Temple and Lehmann bounds for the Morse potential in the s wave

In the continuum in three dimensions, H = −∇² + V(r) (ħ = 1, mass ½), with V(r) = 300(2e^(−2r) − 2e^(−r)). Bound the lowest level E with ℓ = 0, using N-term polynomials in r times r e^(−2r) or in r² times r e^(−1.25r²) as reduced radial functions. Errors are relative to the binding energy.

Bounds are rounded outwards (lower ones down, upper ones up), and Temple's parameter ρ is rounded down. Errors and the gap come from the printed numbers.

Temple's bound, E ≥ ⟨H⟩ − σ²/(ρ − ⟨H⟩) with σ² = ⟨H²⟩ − ⟨H⟩², follows from (H − E)(H − ρ) ≥ 0. It needs a ρ above ⟨H⟩ and no higher than the rest of this sector's spectrum. Interval arithmetic shows V ≥ −0.88 − 162.600984 sech²(0.39r). That Pöschl–Teller potential, a constant plus α²s(s − 1)/sinh²(αr) − α²b(b + 1) sech²(αr) with α = 0.39, s = 1 and b = 32.2, adds −α²(b − s − 2n)² to that constant for n nodes. It therefore has its second level at −0.88 − (0.39·29.2)² ≈ −130.567, so take ρ = −131. For reference, node counting gives −137.9907 < E < −137.9906. The tables give the N-term Ritz upper bound, that state's variance and Temple bound, and Lehmann's lower bound. Brackets give errors from the middle of the node count's interval.

For u = r e^(−2r), Hu/u = 4/r − 4 − 600e^(−r) + 600e^(−2r). ⟨1/r⟩ = 2, ⟨e^(−r)⟩ = 0.512 and ⟨e^(−2r)⟩ = 8/27 ≈ 0.296296, so ⟨H⟩ ≈ −125.422. The square is 16/r² − 32/r + 16 − 4800e^(−r)/r + 4800e^(−r) + 4800e^(−2r)/r + 355200e^(−2r) − 720000e^(−3r) + 360000e^(−4r), so ⟨H²⟩ ≈ 128.0 − 64.0 + 16.0 − 6144.0 + 2457.6 + 4266.7 + 105244.4 − 134344.0 + 45000.0 ≈ 16560.7 and σ² ≈ 830.0. As ⟨H⟩ isn't below ρ, there is no lower bound yet.
With u normalized and ru added, the matrices of 1, H and H² are S ≈ [[1, 0.75], [0.75, 0.75]], H ≈ [[−125.422, −94.4311], [−94.4311, −87.1967]] and G ≈ [[16560.7, 12292], [12292, 10800.8]]. From the unrounded entries, Ritz's equation is λ² + 211.289λ + 10768.9 ≈ 0.
N | Ritz | its σ² | its Temple bound | Lehmann
1 | −125 (9.4%) | 830 | none | none
2 | −125 (9.4%) | 809 | none | none
3 | −132.045 (4.3%) | 343.2 | −461 (234%) | −453 (228%)
4 | −135.28 (2.0%) | 343 | −216 (57%) | −194 (41%)
6 | −135.84 (1.6%) | 266.6 | −191 (38%) | −169 (22%)
8 | −137.42 (0.41%) | 85.5 | −151 (9.4%) | −145.0 (5.1%)
At N = 8 (50 ms), the Ritz state's innermost 1% of probability carries 51% of σ², and its outermost 1% carries 28%.

For u = r e^(−1.25r²), Hu/u = 7.5 − 6.25r² − 600e^(−r) + 600e^(−2r). ⟨r²⟩ = 3/5 = 0.6, ⟨e^(−r)⟩ ≈ 0.5114693 and ⟨e^(−2r)⟩ ≈ 0.2828416, so ⟨H⟩ ≈ −133.4266. The square is 56.25 − 93.75r² + 39.0625r⁴ − 9000e^(−r) + 7500r²e^(−r) + 369000e^(−2r) − 7500r²e^(−2r) − 720000e^(−3r) + 360000e^(−4r), so ⟨H²⟩ ≈ 56.25 − 56.25 + 23.44 − 4603.22 + 1818.73 + 104368.55 − 799.90 − 120373.55 + 37648.16 ≈ 18082.2 and σ² ≈ 279.5. Temple subtracts 279.5/2.427 ≈ 115.2.
Adding r²u gives S ≈ [[1, 0.6], [0.6, 0.6]], H ≈ [[−133.427, −80.7558], [−80.7558, −74.7968]] and G ≈ [[18082.2, 10947.3], [10947.3, 9502.47]]. From the unrounded entries, Ritz's equation is λ² + 241.441λ + 14409.9 ≈ 0. Lehmann's bound, the best Temple bound in the span, is the root below ρ of det(G − ρH − λ(H − ρS)), here λ² + 331.528λ + 22638.8 ≈ 0.
N | Ritz | its σ² | its Temple bound | Lehmann
1 | −133.42 (3.3%) | 279.5 | −249 (80%) | −249 (80%)
2 | −133.5 (3.3%) | 261 | −238 (72%) | −236 (71%)
3 | −135.68 (1.7%) | 132 | −164 (19%) | −161 (17%)
4 | −137.19 (0.58%) | 51.3 | −145.5 (5.4%) | −143.7 (4.1%)
6 | −137.948 (0.031%) | 4.14 | −138.55 (0.41%) | −138.48 (0.35%)
8 | −137.979 (0.0084%) | 1.53 | −138.20 (0.15%) | −138.17 (0.13%)
At N = 8 (1.7 s), the Ritz state's innermost 1% of probability carries 42% of σ², and its outermost 1% carries 8%. The node count's ρ = −115.5 would take Lehmann's bound to −138.034 (0.031%).

With ρ = −131, the tables give at best −138.17 ≤ E ≤ −137.979, a gap of 0.14%.